A donor with mass ratio 2, odd in z: a two-sided bound from Temple's inequality, and the terms that raise the lower bound

An electron moves at distance r from a charge 1 fixed at the origin, and at distance ρ from the z axis. Its mass is 2 along z and 1 across, so throughout, the z terms of ∇² and of products of gradients are divided by 2. E is the lowest level with angular momentum 0 about the z axis that is odd in z. In the crystal's effective atomic units
  H = −∇²/2 + V, with V = −1/r.
The task is to bound E from both sides, without a basis set. Proved bounds are rounded outwards at each step, starting from unrounded values. The window and the final percentages come from the printed energies, and a number after “at most” is rounded up.

The configurations are 0 ≤ ρ ≤ r. The lowest state is unique and has no nodes beyond those that its symmetry forces, so it is χ times a function of r and ρ, where χ = z. As ∇²χ = 0, ∇²(χf) = χΔf, where Δf = ∇²f + 2∇χ·∇f/χ. Then
  |∇r|² = 1/2 + ρ²/(2r²), |∇ρ|² = 1, ∇r·∇ρ = ρ/r, Δr = 3/r − ρ²/(2r³), Δρ = 1/ρ.

Let E₁ be the next level among states of this form, or the start of their continuum if there is none. On these states (H − E)(H − E₁) ≥ 0, as no level lies between. For a trial state with mean ⟨H⟩ < E₁ and variance σ² = ⟨H²⟩ − ⟨H⟩², that gives
  ⟨H⟩ − σ²/(E₁ − ⟨H⟩) ≤ E ≤ ⟨H⟩ (Temple's inequality).
E₁ may be replaced by a proved lower bound that is still above ⟨H⟩, but not by a variational estimate, which is too high. So first bound E₁ from below.

Raising the mass to 2 in every direction can only lower its levels. It is then hydrogen-like, with levels −1/n², and among all states with this symmetry there is one with n = 2 below those with n = 3. This proves E₁ ≥ −1/9 ≥ −0.112.

So use E₁ ≥ −0.112. Now take ψ = χP exp(−S). For any function g,
  H(χg exp(−S)) = χ(Wg + ∇S·∇g − Δg/2) exp(−S), with W = V + ΔS/2 − |∇S|²/2.
The variance is the mean square of Hψ/ψ − ⟨H⟩, the deviation of the local energy. Each round shows how much of it lies in a few regions, but chooses its term by scanning a fixed list of 16 terms for P. A constant in a denominator is tried at two values, and the better is used. Terms are ranked by the lower bound that they give. The best term, one of the next four, the one with the lowest ⟨H⟩ and a few drawn at random are shortlisted and optimized more thoroughly, and the best of them is kept. A large variational calculation, which is no part of the proof, is done first to set the regions and the constants, to measure gains and to judge when to stop.
The tables below are only computed. Those of the shortlists use unrounded values, and leave out near-ties with the best. For each state that is kept, P is optimized again after S is rounded, and ⟨H⟩ and σ² are enclosed by quadrature with rigorous error bounds.

Start with S = 0.6r and P = 1. The local energy is
  W = −0.1/r − 0.15ρ²/r³ − 0.09 − 0.09ρ²/r²,
so its mean and variance follow from those of its terms, which are shown rounded:
  term | mean | covariances with the terms so far
  1/r | 0.3000 | 0.03000
  ρ²/r³ | 0.1200 | 0.01200, 0.01303
  ρ²/r² | 0.4000 | 0.00000, 0.02057, 0.06857
Then ⟨H⟩ ≈ −0.17400 and σ² ≤ 0.00207. Temple's correction is at most 0.00207/0.0619 ≤ 0.0335, which proves −0.2076 ≤ E ≤ −0.1739.

Round 1. Of four regions, which may overlap, those with the most variance are:
  region | probability | share of σ² | mean deviation there
  r < 1.5 | 4% | 26% | −0.10
  r > 6 | 16% | 11% | 0.026
  ρ < 0.6 | 6% | 13% | 0.016
With S = αr, some shortlisted terms for P have these values of ∇S·∇g − Δg/2:
  g = ρ⁴: 4αρ⁴/r − 8ρ²
  g = 1/(5 + r): 3/(2r(5 + r)²) − ρ²/(4r³(5 + r)²) − α/(2(5 + r)²) − αρ²/(2r²(5 + r)²) − 1/(2(5 + r)³) − ρ²/(2r²(5 + r)³)
  g = rρ²: −2r − 7ρ²/(2r) + ρ⁴/(4r³) + αρ⁴/(2r²) + 5αρ²/2
  g = ρ⁴/r³: −8ρ²/r³ + 27ρ⁴/(2r⁵) − 15ρ⁶/(4r⁷) + 5αρ⁴/(2r⁴) − 3αρ⁶/(2r⁶)
  g = ρ²/(30 + r²): −2/(30 + r²) + 2αρ²/(r(30 + r²)) + 15ρ²/(2(30 + r²)²) − αrρ²/(30 + r²)² − αρ⁴/(r(30 + r²)²) − 2r²ρ²/(30 + r²)³ − 2ρ⁴/(30 + r²)³
With all the parameters optimized again for each shortlisted term:
  term | its coefficient | ⟨H⟩ | σ² | lower bound
  ρ⁴ in P | 0.00014 | −0.17397 | 0.00199 | −0.2061
  1/(5 + r) in P | 96000 | −0.17146 | 0.00203 | −0.2057
  rρ² in P | 0.0029 | −0.17437 | 0.00173 | −0.2022
  ρ²/(2 + r) in P | 0.28 | −0.18492 | 2.92×10⁻⁴ | −0.1889
  ρ⁴/r³ in P | 0.096 | −0.18274 | 0.00103 | −0.1973
  ρ²/(30 + r²) in P | 2.0 | −0.18436 | 5.27×10⁻⁴ | −0.1916
Keep ρ²/(2 + r) in P. Rounded, S = 0.8r and P = 1 + 0.29ρ²/(2 + r).
Then ⟨H⟩ ≈ −0.185003 and σ² ≤ 2.89×10⁻⁴. Temple's correction is at most 2.89×10⁻⁴/0.0730 ≤ 0.00396, which proves −0.18897 ≤ E ≤ −0.18500.

Round 2. Of four regions, which may overlap, those with the most variance are:
  region | probability | share of σ² | mean deviation there
  r < 1.5 | 7% | 43% | −0.015
  ρ < 0.6 | 7% | 24% | −0.006
  ρ > 4 | 12% | 13% | −0.006
With S = αr, some shortlisted terms for P have these values of ∇S·∇g − Δg/2:
  g = ρ²: 2αρ²/r − 2
  g = 1/(2 + r): 3/(2r(2 + r)²) − ρ²/(4r³(2 + r)²) − α/(2(2 + r)²) − αρ²/(2r²(2 + r)²) − 1/(2(2 + r)³) − ρ²/(2r²(2 + r)³)
  g = r²ρ²: −2r² − 15ρ²/2 + 3αrρ² + αρ⁴/r
With all the parameters optimized again for each shortlisted term:
  term | its coefficient | ⟨H⟩ | σ² | lower bound
  ρ⁴/(5 + r)² in P | 0.039 | −0.184977 | 2.53×10⁻⁴ | −0.18845
  ρ⁴/r³ in P | 0.042 | −0.185236 | 1.70×10⁻⁴ | −0.18756
  ρ² in P | −0.0057 | −0.184939 | 2.88×10⁻⁴ | −0.18888
  1/(2 + r) in P | −0.35 | −0.185079 | 2.42×10⁻⁴ | −0.18839
  r²ρ² in P | 0.00014 | −0.184783 | 2.91×10⁻⁴ | −0.18878
Keep ρ⁴/r³ in P. Rounded, S = 0.8r and P = 1 + 0.23ρ²/(2 + r) + 0.04ρ⁴/r³.
Then ⟨H⟩ ≈ −0.185214 and σ² ≤ 1.73×10⁻⁴. Temple's correction is at most 1.73×10⁻⁴/0.0732 ≤ 0.00237, which proves −0.18759 ≤ E ≤ −0.18521.

Round 3. Of four regions, which may overlap, those with the most variance are:
  region | probability | share of σ² | mean deviation there
  r < 1.5 | 7% | 53% | −0.011
  ρ < 0.6 | 7% | 35% | 0.007
  ρ > 4 | 11% | 18% | −0.008
With S = αr, some shortlisted terms for P have these values of ∇S·∇g − Δg/2:
  g = r: −3/(2r) + ρ²/(4r³) + α/2 + αρ²/(2r²)
  g = 1/(30 + r²): 7/(2(30 + r²)²) − αr/(30 + r²)² − αρ²/(r(30 + r²)²) − 2r²/(30 + r²)³ − 2ρ²/(30 + r²)³
With all the parameters optimized again for each shortlisted term:
  term | its coefficient | ⟨H⟩ | σ² | lower bound
  r in P | no gain (meaning under about 1% of what is left to gain)
  1/(30 + r²) in P | 24 | −0.185371 | 1.37×10⁻⁴ | −0.18724
  r²ρ² in P | 0.00015 | −0.185180 | 1.64×10⁻⁴ | −0.18742
  ρ²/(30 + r²) in P | −2.1 | −0.185262 | 1.11×10⁻⁴ | −0.18678
Keep ρ²/(30 + r²) in P, although 1/(30 + r²) in P gives a lower ⟨H⟩. Rounded, S = 0.8r and P = 1 + 0.5ρ²/(2 + r) + 0.036ρ⁴/r³ − 2.1ρ²/(30 + r²).
Then ⟨H⟩ ≈ −0.185249 and σ² ≤ 1.14×10⁻⁴. Temple's correction is at most 1.14×10⁻⁴/0.0732 ≤ 0.00156, which proves −0.18681 ≤ E ≤ −0.18524.

Round 4. Of four regions, which may overlap, those with the most variance are:
  region | probability | share of σ² | mean deviation there
  r < 1.5 | 7% | 41% | −0.012
  ρ < 0.6 | 7% | 29% | −0.005
  ρ > 4 | 12% | 24% | −0.003
With S = αr, some shortlisted terms for P have these values of ∇S·∇g − Δg/2:
  g = ρ⁴/r: −8ρ²/r + 5ρ⁴/r³ − 3ρ⁶/(4r⁵) + 7αρ⁴/(2r²) − αρ⁶/(2r⁴)
  g = r² − ρ²: −3/2 + αr − αρ²/r
  g = r²: −7/2 + αr + αρ²/r
With all the parameters optimized again for each shortlisted term:
  term | its coefficient | ⟨H⟩ | σ² | lower bound
  ρ⁴/r in P | 0.0018 | −0.185285 | 8.37×10⁻⁵ | −0.18643
  r² − ρ² in P | −0.0046 | −0.185401 | 9.43×10⁻⁵ | −0.18669
  r² in P | −0.0033 | −0.185368 | 1.01×10⁻⁴ | −0.18675
  ρ⁴/(2 + r)² in P | 0.020 | −0.185312 | 7.80×10⁻⁵ | −0.18638
  1/(5 + r) in P | 0.59 | −0.185203 | 1.13×10⁻⁴ | −0.18675
Keep ρ⁴/(2 + r)² in P, although r² − ρ² in P gives a lower ⟨H⟩. Rounded, S = 0.81r and P = 1 + 0.57ρ²/(2 + r) + 0.03ρ⁴/r³ − 2.7ρ²/(30 + r²) + 0.02ρ⁴/(2 + r)².
Then ⟨H⟩ ≈ −0.185339 and σ² ≤ 7.65×10⁻⁵. Temple's correction is at most 7.65×10⁻⁵/0.0733 ≤ 0.00105, which proves −0.18639 ≤ E ≤ −0.18533.

Round 5. Of four regions, which may overlap, those with the most variance are:
  region | probability | share of σ² | mean deviation there
  r < 1.5 | 7% | 48% | −0.005
  ρ < 0.6 | 7% | 40% | within ±0.0005
  ρ > 4 | 13% | 29% | 0.008
With all the parameters optimized again for each shortlisted term:
  term | its coefficient | ⟨H⟩ | σ² | lower bound
  r in P | 0.098 | −0.185524 | 4.20×10⁻⁵ | −0.18610
  1/(5 + r) in P | −1.6 | −0.185524 | 4.36×10⁻⁵ | −0.18612
Keep r in P. Rounded, S = 0.9r and P = 1 + 0.67ρ²/(2 + r) + 0.015ρ⁴/r³ − 3.05ρ²/(30 + r²) + 0.07ρ⁴/(2 + r)² + 0.1r.
Then ⟨H⟩ ≈ −0.1855271 and σ² ≤ 4.27×10⁻⁵. Temple's correction is at most 4.27×10⁻⁵/0.0735 ≤ 5.81×10⁻⁴, which proves −0.186109 ≤ E ≤ −0.185527.

Round 6. Of four regions, which may overlap, those with the most variance are:
  region | probability | share of σ² | mean deviation there
  r < 1.5 | 8% | 66% | −0.004
  ρ < 0.6 | 7% | 58% | 0.001
  ρ > 4 | 11% | 16% | 0.0018
With S = αr, some shortlisted terms for P have these values of ∇S·∇g − Δg/2:
  g = rρ⁴: −8rρ² − 11ρ⁴/(2r) + ρ⁶/(4r³) + αρ⁶/(2r²) + 9αρ⁴/2
  g = ρ²/(5 + r²): −2/(5 + r²) + 2αρ²/(r(5 + r²)) + 15ρ²/(2(5 + r²)²) − αrρ²/(5 + r²)² − αρ⁴/(r(5 + r²)²) − 2r²ρ²/(5 + r²)³ − 2ρ⁴/(5 + r²)³
With all the parameters optimized again for each shortlisted term:
  term | its coefficient | ⟨H⟩ | σ² | lower bound
  rρ⁴ in P | 0.000026 | −0.185540 | 3.92×10⁻⁵ | −0.18607
  r²ρ² in P | 0.00014 | −0.185527 | 4.13×10⁻⁵ | −0.18609
  ρ⁴/(5 + r)² in P | 0.19 | −0.185531 | 3.90×10⁻⁵ | −0.18606
  ρ²/(5 + r²) in P | −0.40 | −0.185490 | 3.45×10⁻⁵ | −0.18596
Keep ρ²/(5 + r²) in P, although rρ⁴ in P gives a lower ⟨H⟩. Rounded, S = 0.93r and P = 1 + ρ²/(2 + r) + 0.017ρ⁴/r³ − 4.1ρ²/(30 + r²) + 0.0645ρ⁴/(2 + r)² + 0.14r − 0.404ρ²/(5 + r²).
Then ⟨H⟩ ≈ −0.1854891 and σ² ≤ 3.54×10⁻⁵. Temple's correction is at most 3.54×10⁻⁵/0.0734 ≤ 4.83×10⁻⁴, which proves −0.185973 ≤ E ≤ −0.185489.

Round 7. Of four regions, which may overlap, those with the most variance are:
  region | probability | share of σ² | mean deviation there
  r < 1.5 | 8% | 44% | −0.002
  ρ < 0.6 | 7% | 41% | −0.001
  ρ > 4 | 11% | 39% | −0.002
With S = αr, some shortlisted terms for P have these values of ∇S·∇g − Δg/2:
  g = r³: −6r − 3ρ²/(4r) + 3αr²/2 + 3αρ²/2
With all the parameters optimized again for each shortlisted term:
  term | its coefficient | ⟨H⟩ | σ² | lower bound
  ρ⁴ in P | 0.00081 | −0.1855204 | 2.63×10⁻⁵ | −0.185878
  rρ² in P | −0.0023 | −0.1854827 | 3.34×10⁻⁵ | −0.185938
  ρ⁴/r in P | 0.011 | −0.1855103 | 2.94×10⁻⁵ | −0.185911
  ρ²/(5 + r) in P | −1.9 | −0.1855409 | 2.07×10⁻⁵ | −0.185823
  r³ in P | no gain
Keep ρ²/(5 + r) in P. Rounded, S = 0.75r and P = 1 + 1.69ρ²/(2 + r) + 0.018ρ⁴/r³ − 0.4ρ²/(30 + r²) + 0.028ρ⁴/(2 + r)² − 0.06r − 0.715ρ²/(5 + r²) − 1.91ρ²/(5 + r).
Then ⟨H⟩ ≈ −0.1855447 and σ² ≤ 2.10×10⁻⁵. Temple's correction is at most 2.10×10⁻⁵/0.0735 ≤ 2.86×10⁻⁴, which proves −0.185831 ≤ E ≤ −0.185544.

Round 8. Of four regions, which may overlap, those with the most variance are:
  region | probability | share of σ² | mean deviation there
  r < 1.5 | 8% | 67% | 0.001
  ρ < 0.6 | 7% | 60% | −0.001
  ρ > 4 | 12% | 9% | 0.0009
With all the parameters optimized again for each shortlisted term:
  term | its coefficient | ⟨H⟩ | σ² | lower bound
  ρ⁴/r in P | 0.012 | −0.1855437 | 1.70×10⁻⁵ | −0.185775
  r² in P | −0.0040 | −0.1855411 | 1.93×10⁻⁵ | −0.185804
  1/(2 + r) in P | −0.19 | −0.1855473 | 1.72×10⁻⁵ | −0.185781
  1/(30 + r²) in P | 9.9 | −0.1855468 | 1.79×10⁻⁵ | −0.185790
  ρ⁴ in P | 0.00071 | −0.1855460 | 1.62×10⁻⁵ | −0.185767
Keep ρ⁴ in P, although 1/(2 + r) in P gives a lower ⟨H⟩. Rounded, S = 0.92r and P = 1 + 1.62ρ²/(2 + r) + 0.018ρ⁴/r³ − 0.7ρ²/(30 + r²) + 0.04ρ⁴/(2 + r)² + 0.125r − 0.85ρ²/(5 + r²) − 1.45ρ²/(5 + r) + 0.0007ρ⁴.
Then ⟨H⟩ ≈ −0.1855441 and σ² ≤ 1.66×10⁻⁵. Temple's correction is at most 1.66×10⁻⁵/0.0735 ≤ 2.26×10⁻⁴, which proves −0.185771 ≤ E ≤ −0.185544.
Only eight rounds were planned, so stop here.

The window is 2.3×10⁻⁴ wide, at most 0.13% of the binding energy below the continuum for this symmetry at 0. The large variational calculation gives E ≈ −0.185557 and E₁ ≤ −0.082 (computed). So 94% of the window lies below E, and a better bound on E₁ could cut Temple's correction by at most 29%.